Building the Kantorovich potential of five electrons on 13 sites of a body-centred cubic lattice

A finite lattice model has five electrons, at most one per site. With coordinates in units of 1/√3, the sites are A (0,1,0), B (6,7,0), C (1,0,1), D (1,2,1), E (3,4,1), F (3,6,1), G (5,6,1), H (2,3,2), J (4,5,2), K (3,2,3), L (2,3,4), M (3,2,5), P (1,4,5). The softened Coulomb pair energy 500/√(r² + 4) is rounded to w = 224, 217, 194, 181, 177, 156, 153, 144, 139, 131, 126, 125, 120, 117, 112, 109, 108, 103, 94, 93 at squared distances r² = 1, 4/3, 8/3, 11/3, 4, 19/3, 20/3, 8, 9, 32/3, 35/3, 12, 40/3, 43/3, 16, 17, 52/3, 59/3, 24, 25. The mean occupations are ρ = A 0.5, B 0.2, C 0.5, D 0.8, E 0.4, F 0.3, G 0.2, H 0.5, J 0.3, K 0.4, L 0.3, M 0.3, P 0.3. A plan is a mixture of configurations (lists of occupied sites) with these means, and V is the least mean repulsion of any plan. No quantum state with these occupations has less.

The pair energies are
   B   C   D   E   F   G   H   J   K   L   M   P
A 94 224 224 156 126 109 177 125 156 144 126 126
B     93 109 156 181 224 125 177 117 112 103 103
C        217 153 120 108 181 126 177 156 144 131
D            194 153 131 224 156 194 181 153 153
E                217 194 224 224 194 181 153 153
F                    217 181 224 153 156 131 144
G                        156 224 144 139 125 125
H                            194 224 217 181 181
J                                181 177 156 156
K                                    224 217 177
L                                        224 224
M                                            194

Given any potential u on the sites, call a configuration's repulsion minus its sum of u its net energy. If c is the lowest of the 1287 net energies, averaging gives V ≥ c + Σ u_i ρ_i. Start from the Hartree potential Σ_{j≠i} w_ij ρ_j, rounded: u = A 739, B 600, C 751, D 775, E 848, F 760, G 720, H 880, J 803, K 849, L 850, M 753, P 734. The lowest is AEGKL, with c = 1641 − 739 − 848 − 720 − 849 − 850 = −2365, so V ≥ −2365 + 3917.8 = 1552.8.

If every lowest configuration has at most k electrons in a set S, but ρ(S) > k, raising u on S by δ gains δ(ρ(S) − k), until a fuller configuration ties. Each step scans many sets for an S with a large gain. It lists the configurations that are lowest, then one that ties with them soonest and its present net energy.
1. S = DEFHJ has ρ = 2.3 but gets 1 from AEGKL. AEGHL has 2 there, at 1697 − 739 − 848 − 720 − 880 − 850 = −2340, so δ = 25. Now u = (739, 600, 751, 800, 873, 785, 720, 905, 828, 849, 850, 753, 734), c = −2390, V ≥ 1585.3.
2. S = D has ρ = 0.8 but gets none from AEGHL, AEGKL, CEGHL. CDFJL has 1 there, at 1666 − 751 − 800 − 785 − 828 − 850 = −2348, so δ = 42. Now u = (739, 600, 751, 842, 873, 785, 720, 905, 828, 849, 850, 753, 734), c = −2390, V ≥ 1618.9.
3. S = DHK has ρ = 1.7 but gets 1 from AEGHL, AEGKL, CDFJL, CEGHL. AGHKL has 2 there, at 1690 − 739 − 720 − 905 − 849 − 850 = −2373, so δ = 17. Now u = (739, 600, 751, 859, 873, 785, 720, 922, 828, 866, 850, 753, 734), c = −2407, V ≥ 1630.8.
4. S = ABCDKM has ρ = 2.7 but gets at most 2 from AEGHL, AEGKL, AGHKL, CDFJL, CEGHL. CDFJM has 3 there, at 1580 − 751 − 859 − 785 − 828 − 753 = −2396, so δ = 11. Now u = (750, 611, 762, 870, 873, 785, 720, 922, 828, 877, 850, 764, 734), c = −2429, V ≥ 1638.5.
5. S = CDEHK has ρ = 2.6 but gets 2 from AEGKL, AGHKL, CDFJL, CDFJM. CEGHM has 3 there, at 1619 − 762 − 873 − 720 − 922 − 764 = −2422, so δ = 7. Now u = (750, 611, 769, 877, 880, 785, 720, 929, 828, 884, 850, 764, 734), c = −2443, V ≥ 1642.7.
6. S = AD has ρ = 1.3 but gets at most 1 from AEGKL, AGHKL, CDFJL, CDFJM, CEGHM. ADFKL has 2 there, at 1711 − 750 − 877 − 785 − 884 − 850 = −2435, so δ = 8. Now u = (758, 611, 769, 885, 880, 785, 720, 929, 828, 884, 850, 764, 734), c = −2451, V ≥ 1645.1.
7. S = ABCDP has ρ = 2.3 but gets at most 2 from ADFKL, ADGKL, AEGKL, AGHKL, CDFJL, CDFJM. BDEKP has 3 there, at 1550 − 611 − 885 − 880 − 884 − 734 = −2444, so δ = 7. Now u = (765, 618, 776, 892, 880, 785, 720, 929, 828, 884, 850, 764, 741), c = −2465, V ≥ 1647.2.
8. S = ACDEHK has ρ = 3.1 but gets at most 3 from ADFKL, ADGKL, BDEKP, CDFJL, CDFJM. ABEHK has 4 there, at 1623 − 765 − 618 − 880 − 929 − 884 = −2453, so δ = 12. Now u = (777, 618, 788, 904, 892, 785, 720, 941, 828, 896, 850, 764, 741), c = −2501, V ≥ 1648.4.
9. S = CFHMP has ρ = 1.9 but gets at most 1 from ABEHK, ADFKL, ADGKL, BDEKP. ADGHM has 2 there, at 1606 − 777 − 904 − 720 − 941 − 764 = −2500, so δ = 1. Now u = (777, 618, 789, 904, 892, 786, 720, 942, 828, 896, 850, 765, 742), c = −2502, V ≥ 1649.3.
10. S = CDHLP has ρ = 2.4 but gets at most 2 from ABEHK, ADFKL, ADGHM, AGHKP, BDEKP, CDEJM, CDFJK. BCDEL has 3 there, at 1552 − 618 − 789 − 904 − 892 − 850 = −2501, so δ = 1. Now u = (777, 618, 790, 905, 892, 786, 720, 943, 828, 896, 851, 765, 743), c = −2504, V ≥ 1649.7.
11. S = DHJLP has ρ = 2.2 but gets 2 from ADFKL, ADGHM, AGHKP, BCDEL, BDEKP, CDEGL, CDEJM, CDFHM, CDFJK. ADHJM has 3 there, at 1716 − 777 − 905 − 943 − 828 − 765 = −2502, so δ = 2. Now u = (777, 618, 790, 907, 892, 786, 720, 945, 830, 896, 853, 765, 745), c = −2508, V ≥ 1650.1.
12. S = ACDEHK has ρ = 3.1 but gets 3 from ADFKL, ADGHM, ADHJM, AGHKP, BCDEL, BDEKP, CDEGL, CDEJM, CDFHM, CDFJK. ADGHK has 4 there, at 1739 − 777 − 907 − 720 − 945 − 896 = −2506, so δ = 2. Now u = (779, 618, 792, 909, 894, 786, 720, 947, 830, 898, 853, 765, 745), c = −2514, V ≥ 1650.3.
13. S = ACDP has ρ = 2.1 but gets 2 from ADFKL, ADGHK, ADGHM, ADHJM, AGHKP, BCDEL, BDEKP, CDEGL, CDEJM, CDFHM, CDFJK. ADJKP has 3 there, at 1648 − 779 − 909 − 830 − 898 − 745 = −2513, so δ = 1. Now u = (780, 618, 793, 910, 894, 786, 720, 947, 830, 898, 853, 765, 746), c = −2516, V ≥ 1650.4.
14. S = EFHJLP has ρ = 2.1 but gets at most 2 from ADFKL, ADGHK, ADGHM, ADHJM, ADJKP, AGHKP, BCDEL, BDEKP, CDEGL, CDEJM, CDFHM, CDFJK. CDEJL has 3 there, at 1765 − 793 − 910 − 894 − 830 − 853 = −2515, so δ = 1. Now u = (780, 618, 793, 910, 895, 787, 720, 948, 831, 898, 854, 765, 747), c = −2518, V ≥ 1650.5.
15. S = ACDEHK has ρ = 3.1 but gets 3 from ADFKL, ADHJM, ADJKP, AGHKP, BCDEL, BDEKP, CDEGL, CDEJL, CDEJM, CDFHM, CDFJK. ADGHK has 4 there, at 1739 − 780 − 910 − 720 − 948 − 898 = −2517, so δ = 1. Now u = (781, 618, 794, 911, 896, 787, 720, 949, 831, 899, 854, 765, 747), c = −2521, V ≥ 1650.6.

No set is short now, yet the lowest configurations still can't be mixed into ρ. Maximizing over all potentials at once, a linear program, gives u = (782, 618, 793, 910, 897, 789, 720, 948, 831, 896, 852, 763, 747), c = −2518 and V ≥ 1650.9. Its lowest configurations do yield a plan, which attains that bound:
probability | configuration | repulsion | sum of u
0.2 | CDFHM | 217 + 120 + 181 + 144 + 153 + 224 + 153 + 181 + 131 + 181 = 1685 | 4203
0.1 | ABEHK | 94 + 156 + 177 + 156 + 156 + 125 + 117 + 224 + 194 + 224 = 1623 | 4141
0.1 | ADFKP | 224 + 126 + 156 + 126 + 153 + 194 + 153 + 153 + 144 + 177 = 1606 | 4124
0.1 | ADHJM | 224 + 177 + 125 + 126 + 224 + 156 + 153 + 194 + 181 + 156 = 1716 | 4234
0.1 | ADJKP | 224 + 125 + 156 + 126 + 156 + 194 + 153 + 181 + 156 + 177 = 1648 | 4166
0.1 | AGHKP | 109 + 177 + 156 + 126 + 156 + 144 + 125 + 224 + 181 + 177 = 1575 | 4093
0.1 | BCDEL | 93 + 109 + 156 + 112 + 217 + 153 + 156 + 194 + 181 + 181 = 1552 | 4070
0.1 | CDEGL | 217 + 153 + 108 + 156 + 194 + 131 + 181 + 194 + 181 + 139 = 1654 | 4172
0.1 | CDEJL | 217 + 153 + 126 + 156 + 194 + 156 + 181 + 224 + 181 + 177 = 1765 | 4283
Hence V = 0.2·1685 + 0.1·1623 + 0.1·1606 + 0.1·1716 + 0.1·1648 + 0.1·1575 + 0.1·1552 + 0.1·1654 + 0.1·1765 = 1650.9, which is 307.98 below the mean field, Σ_{i<j} w_ij ρ_i ρ_j = 1958.88. Relative to that 307.98, the gap was 32% initially, 4.0% after step 4, 0.81% after step 8, 0.19% after step 12 and 0.097% after step 15.